Li₄H¹²⁺ as an even chain of five: a lower bound from the local energy of a combination of Slater functions

An electron moves around these fixed nuclei, with positions (x, y, z) in bohr:
  1: charge 1 at (0, 0, −3.47)
  2: charge 3 at (0, 0, −2.07)
  3: charge 3 at (0, 0, −0.67)
  4: charge 3 at (0, 0, 0.73)
  5: charge 3 at (0, 0, 2.13)
E is the ground-state energy. In atomic units, without the constant repulsion between the nuclei, H = −∇²/2 + V, where V is the sum over the nuclei of −(charge)/(distance from the nucleus). Write Δ for ∇².
A variational calculation with many Gaussians gives E ≈ −10.47 (computed). The task is to prove a lower bound without a basis set.

Terms that are alike share a coefficient, and are written as sums:
  Σ is over all the nuclei
  Σ_A is over nucleus 1
  Σ_C is over nucleus 3
  Σ_D is over nucleus 4
  Σ_F is over nucleus 5
  Σ_K is over the pair (1, 2), 1.4 apart
  Σ_L is over the pair (2, 3), 1.4 apart
  Σ_M is over the pair (3, 4), 1.4 apart
  Σ_N is over the pair (4, 5), 1.4 apart
Inside a sum, a is the electron's distance from the first nucleus and b from the second. So |∇a| = 1 and Δa = 2/a, and c = ∇a·∇b is the cosine of the angle between the directions to the two nuclei. Also r² = x² + y² + z².

For a positive function P, which may have cusps but no kink across a surface, the local energy of φ = P is
  W = Hφ/φ = V − ΔP/(2P).
For any state ψ, integration by parts gives ⟨ψ|H − W|ψ⟩ = ∫|∇ψ − ψ∇φ/φ|²/2 ≥ 0, so E ≥ inf W (Barta's inequality). If P is a linear combination of fixed functions, W ≥ a given bound is one linear constraint on the coefficients for each point, so the best bound comes from linear programs, and needs no integrals. Only a few constraints are active. Adding a multiple of f to P changes W at the rate ((V − W)f − Δf/2)/P. The sum of these rates, weighted by the active constraints' Lagrange multipliers, is the rate at which the best bound starts to change, so it gives the coefficient's sign. The exception is an f that outgrows P far away, as a negative coefficient would then make P negative. Limits are for ε → 0⁺. Where W diverges, the constraint is that its leading coefficient is not negative, and the rates are those of that coefficient. The rates use the printed coefficients. Multipliers and optimized values are only computed. The multipliers add up to 1, apart from those where W diverges, and negligible ones are left out. “Proved” means that P > 0 and W ≥ the bound were verified for all configurations by interval arithmetic on boxes, with 1/r as a coordinate far away, and with each pole bounded through its coefficient. Proved bounds are rounded down, and the gaps and their percentages come from the bounds and E as printed.

Far away, W tends to −k²/2 if P falls off as exp(−kr), so the bound can only approach E if k ≤ √(−2E) ≈ 4.58. Start with equal orbitals on all the nuclei, P = Σ(exp(−3.9a)). At a nucleus, W has a pole with coefficient 3.9/P minus the charge. For one nucleus of each kind:
  nucleus 1: P ≈ 1.004, coefficient 2.884
  nucleus 2: P ≈ 1.009, coefficient 0.865
  nucleus 3: P ≈ 1.009, coefficient 0.865
  nucleus 4: P ≈ 1.009, coefficient 0.865
  nucleus 5: P ≈ 1.004, coefficient 0.884
No pole is negative, and E ≥ −13.8 is proved, which leaves a gap of 3.3 to the computed E. W is lowest at (0, 0, 0.03), 0.70 from nuclei 3 and 4, which is constraint (1).

Each new term comes from a scan of simple ones, with exponents and constants sized from the variational calculation. Every candidate in turn is added, with all the coefficients roughly optimized, and is set aside if that fails or makes them very large. One of the rest is picked by how close its bound comes to the computed E, with a penalty for a long formula. The other candidates shown are sampled afterwards, favouring those that gain, but leaving out any that beat it or nearly tie. Pairs of the candidates shown are tried too, though some may be skipped. A pair is kept only if it looks clearly better than those tried that include the term picked and have no tiny coefficient. The search also tries dropping a term that it added earlier. These tries are reported only when they are adopted.

Round 1. About 170 candidates are tried for a term βf, including these:
  f = Σ_D(exp(−3.9a)), Δf = Σ_D((15.21 − 7.8/a) exp(−3.9a)).
  f = Σ_C(exp(−3.9a)/(1 + a)), Δf = Σ_C((−7.8/(a(1 + a)) + 15.21/(1 + a) − 2/(a(1 + a)²) + 7.8/(1 + a)² + 2/(1 + a)³) exp(−3.9a)).
  f = Σ_M(a² exp(−3.9b)), Δf = Σ_M((6 − 7.8a²/b + 15.21a² − 15.6ac) exp(−3.9b)). It outgrows P far away, so β ≥ 0.
  f = Σ_F(exp(−3.9a)), Δf = Σ_F((15.21 − 7.8/a) exp(−3.9a)).
  f = Σ_M((a + b)² exp(−1.95a − 1.95b)), Δf = Σ_M((4(a + b)/a − 3.9(a + b)²/a + 4(a + b)/b − 3.9(a + b)²/b + 4(1 + c) − 15.6(1 + c)(a + b) + 7.605(1 + c)(a + b)²) exp(−1.95a − 1.95b)). It outgrows P far away, so β ≥ 0.
  f = Σ_M(ab exp(−1.95a − 1.95b)), Δf = Σ_M((2a/b + 2b/a − 3.9a(2 + c) − 3.9b(2 + c) + 2c + 7.605ab(1 + c)) exp(−1.95a − 1.95b)). It outgrows P far away, so β ≥ 0.
With all the coefficients optimized again:
  f | rate at (1) | best β | bound
  Σ_D(exp(−3.9a)) | 0.0079 | no gain (meaning under about 1% of what is left to gain)
  Σ_C(exp(−3.9a)/(1 + a)) | −0.52 | −0.46 | −13.49
  Σ_M(a² exp(−3.9b)) | −4.2 | no gain
  Σ_F(exp(−3.9a)) | −0.0078 | no gain
  Σ_M((a + b)² exp(−1.95a − 1.95b)) | 3.5 | 2.4 | −12.78
  Σ_M(ab exp(−1.95a − 1.95b)) | 1.4 | 5.7 | −12.85
Keep Σ_M((a + b)² exp(−1.95a − 1.95b)), so that P = Σ(exp(−3.9a)) + β Σ_M((a + b)² exp(−1.95a − 1.95b)).
With β = 2, E ≥ −12.9 is proved, which leaves a gap of 2.4.

Round 2. About 160 candidates are tried for a term γf, including these:
  f = Σ_K((b − a) exp(−3.9b)), Δf = Σ_K((−2/a + 2/b − 7.8(b − a)/b + 7.8(c − 1) + 15.21(b − a)) exp(−3.9b)).
  f = Σ_M(exp(−1.95a − 1.95b)), Δf = Σ_M((−3.9/a − 3.9/b + 7.605(1 + c)) exp(−1.95a − 1.95b)).
  f = Σ_K(b exp(−3.9a)), Δf = Σ_K((2/b − 7.8b/a + 15.21b − 7.8c) exp(−3.9a)).
  f = Σ_L(exp(−0.78a − 3.12b)), Δf = Σ_L((−1.56/a − 6.24/b + 0.6084(17 + 8c)) exp(−0.78a − 3.12b)).
With all the coefficients optimized again:
  f | best γ | bound
  Σ_K((b − a) exp(−3.9b)) | −0.38 | −12.70
  Σ_M(exp(−1.95a − 1.95b)) | no gain
  Σ_K(b exp(−3.9a)) | no gain
  Σ_L(exp(−0.78a − 3.12b)) | 1.0 | −12.51
Keep Σ_L(exp(−0.78a − 3.12b)), so that P = Σ(exp(−3.9a)) + β Σ_M((a + b)² exp(−1.95a − 1.95b)) + γ Σ_L(exp(−0.78a − 3.12b)).
With γ = 1 and β = 2, E ≥ −12.6 is proved, which leaves a gap of 2.1.

Round 3. So far k = 3.9. Try other values in P = Σ(exp(−ka)) + β Σ_M((a + b)² exp(−0.5ka − 0.5kb)) + γ Σ_L(exp(−0.2ka − 0.8kb)), optimizing the coefficients for each:
  k = 3.2: −12.08
  k = 3.6: −12.06
  k = 3.9: −12.51
  k = 4.3: −13.29
  k = 4.5: −13.74
Keep k = 3.6, so that P = Σ(exp(−3.6a)) + β Σ_M((a + b)² exp(−1.8a − 1.8b)) + γ Σ_L(exp(−0.72a − 2.88b)).
With γ = 0.3 and β = 0.9, E ≥ −12.08 is proved, which leaves a gap of 1.6.
At the optimum, the active constraints are:
  (1) (0, 0, −0.29), 0.38 from nucleus 3: multiplier 0.5
  (2) (0, 0, 1.46), 0.67 from nucleus 5: multiplier 0.45
  (3) (0, 0, −1.45), 0.62 from nucleus 2: multiplier 0.05

Round 4. About 160 candidates are tried for a term δf, including these:
  f = Σ_L(a² exp(−3.6b)), Δf = Σ_L((6 − 7.2a²/b + 12.96a² − 14.4ac) exp(−3.6b)).
  f = Σ_A(a exp(−3.6a)), Δf = Σ_A((2/a − 14.4 + 12.96a) exp(−3.6a)).
  f = Σ_C(a exp(−6a)), Δf = Σ_C((2/a − 24 + 36a) exp(−6a)).
  f = Σ_M(exp(−5a − 5b)), Δf = Σ_M((−10/a − 10/b + 50 + 50c) exp(−5a − 5b)).
  f = r² exp(−3.6√(0.2 + r²)), Δf = (6 + 12.96r⁴/(0.2 + r²) + 3.6r⁴/((0.2 + r²)√(0.2 + r²)) − 25.2r²/√(0.2 + r²)) exp(−3.6√(0.2 + r²)).
With all the coefficients optimized again:
  f | rates at (1), (2), (3) | weighted sum | best δ | bound
  Σ_L(a² exp(−3.6b)) | 7.3, −0.056, −2.1 | 3.5 | 0.0065 | −12.04
  Σ_A(a exp(−3.6a)) | −0.00048, −0.0000019, −0.016 | −0.0010 | no gain
  Σ_C(a exp(−6a)) | 0.40, −0.00034, −0.12 | 0.19 | 0.11 | −12.04
  Σ_M(exp(−5a − 5b)) | 0.032, −0.00012, −0.000067 | 0.016 | 40 | −11.96
  r² exp(−3.6√(0.2 + r²)) | −0.46, 0.037, 0.020 | −0.21 | −6.6 | −12.02
Keep Σ_M(exp(−5a − 5b)), so that P = Σ(exp(−3.6a)) + β Σ_M((a + b)² exp(−1.8a − 1.8b)) + γ Σ_L(exp(−0.72a − 2.88b)) + δ Σ_M(exp(−5a − 5b)).
With δ = 40, γ = 0.3 and β = 1.4, E ≥ −12 is proved, which leaves a gap of 1.5.
At the optimum, the active constraints are:
  (1) (0, 0, 1.48), 0.65 from nucleus 5: multiplier 0.947
  (2) (0.08, 0, 0.76), 0.085 from nucleus 4: multiplier 0.03
  (3) (0.1, 0, −0.65), 0.10 from nucleus 3: multiplier 0.02
  (4) (0, 0, −1.48), 0.59 from nucleus 2: multiplier 0.003

Round 5. About 160 candidates are tried for a term ηf, including these:
  f = Σ_N(exp(−3.6b)/(0.5 + a)), Δf = Σ_N((−7.2/(b(0.5 + a)) + 12.96/(0.5 + a) − 2/(a(0.5 + a)²) + 7.2c/(0.5 + a)² + 2/(0.5 + a)³) exp(−3.6b)).
  f = Σ_K(exp(−1.8a − 1.8b)/(a + b)), Δf = Σ_K((−3.6/(a(a + b)) − 3.6/(b(a + b)) + 6.48(1 + c)/(a + b) − 2/(a(a + b)²) − 2/(b(a + b)²) + 7.2(1 + c)/(a + b)² + 4(1 + c)/(a + b)³) exp(−1.8a − 1.8b)).
  f = Σ_K((a − b)² exp(−1.8a − 1.8b)), Δf = Σ_K((4(a − b)/a − 3.6(a − b)²/a − 4(a − b)/b − 3.6(a − b)²/b + 4(1 − c) + 6.48(1 + c)(a − b)²) exp(−1.8a − 1.8b)).
  f = Σ_N(ab exp(−5a − 5b)), Δf = Σ_N((2a/b + 2b/a − 10a(2 + c) − 10b(2 + c) + 2c + 50ab(1 + c)) exp(−5a − 5b)).
With all the coefficients optimized again:
  f | best η | bound
  Σ_N(exp(−3.6b)/(0.5 + a)) | 2.1 | −11.36
  Σ_K(exp(−1.8a − 1.8b)/(a + b)) | no gain
  Σ_K((a − b)² exp(−1.8a − 1.8b)) | no gain
  Σ_N(ab exp(−5a − 5b)) | 30 | −11.33
Keep Σ_N(ab exp(−5a − 5b)), so that P = Σ(exp(−3.6a)) + β Σ_M((a + b)² exp(−1.8a − 1.8b)) + γ Σ_L(exp(−0.72a − 2.88b)) + δ Σ_M(exp(−5a − 5b)) + η Σ_N(ab exp(−5a − 5b)).
With η = 30, δ = 70, γ = 2 and β = 0.8, E ≥ −11.36 is proved, which leaves a gap of 0.89.
At the optimum, the active constraints are:
  (1) (0.303, 0, −0.423), 0.39 from nucleus 3: multiplier 0.8
  (2) (0, 0, −1.59), 0.48 from nucleus 2: multiplier 0.2

Round 6. About 160 candidates are tried for a term ζf, including these:
  f = Σ_N(exp(−1.8a − 1.8b)/(a + b)), Δf = Σ_N((−3.6/(a(a + b)) − 3.6/(b(a + b)) + 6.48(1 + c)/(a + b) − 2/(a(a + b)²) − 2/(b(a + b)²) + 7.2(1 + c)/(a + b)² + 4(1 + c)/(a + b)³) exp(−1.8a − 1.8b)).
  f = Σ_L((a − b) exp(−3.6a)), Δf = Σ_L((2/a − 2/b − 14.4 + 7.2b/a + 12.96a − 12.96b + 7.2c) exp(−3.6a)).
  f = Σ_D(a exp(−6a)), Δf = Σ_D((2/a − 24 + 36a) exp(−6a)).
  f = Σ_M(exp(−3a − 3b)), Δf = Σ_M((−6/a − 6/b + 18 + 18c) exp(−3a − 3b)).
With all the coefficients optimized again:
  f | rates at (1), (2) | weighted sum | best ζ | bound
  Σ_N(exp(−1.8a − 1.8b)/(a + b)) | −0.0042, −0.000067 | −0.0034 | no gain
  Σ_L((a − b) exp(−3.6a)) | −0.022, 3.2 | 0.62 | 0.29 | −11.24
  Σ_D(a exp(−6a)) | −0.017, −0.000085 | −0.014 | no gain
  Σ_M(exp(−3a − 3b)) | 0.041, −0.0025 | 0.032 | 6.3 | −11.18
Keep Σ_M(exp(−3a − 3b)), so that P = Σ(exp(−3.6a)) + β Σ_M((a + b)² exp(−1.8a − 1.8b)) + γ Σ_L(exp(−0.72a − 2.88b)) + δ Σ_M(exp(−5a − 5b)) + η Σ_N(ab exp(−5a − 5b)) + ζ Σ_M(exp(−3a − 3b)).
With ζ = 6, η = 90, δ = 9, γ = 2.7 and β = 0.6, E ≥ −11.19 is proved, which leaves a gap of 0.72.

In all, P = Σ(exp(−3.6a)) + 0.6 Σ_M((a + b)² exp(−1.8a − 1.8b)) + 2.7 Σ_L(exp(−0.72a − 2.88b)) + 9 Σ_M(exp(−5a − 5b)) + 90 Σ_N(ab exp(−5a − 5b)) + 6 Σ_M(exp(−3a − 3b))
gives E ≥ −11.19. The gap is 6.9% of the binding energy, −E.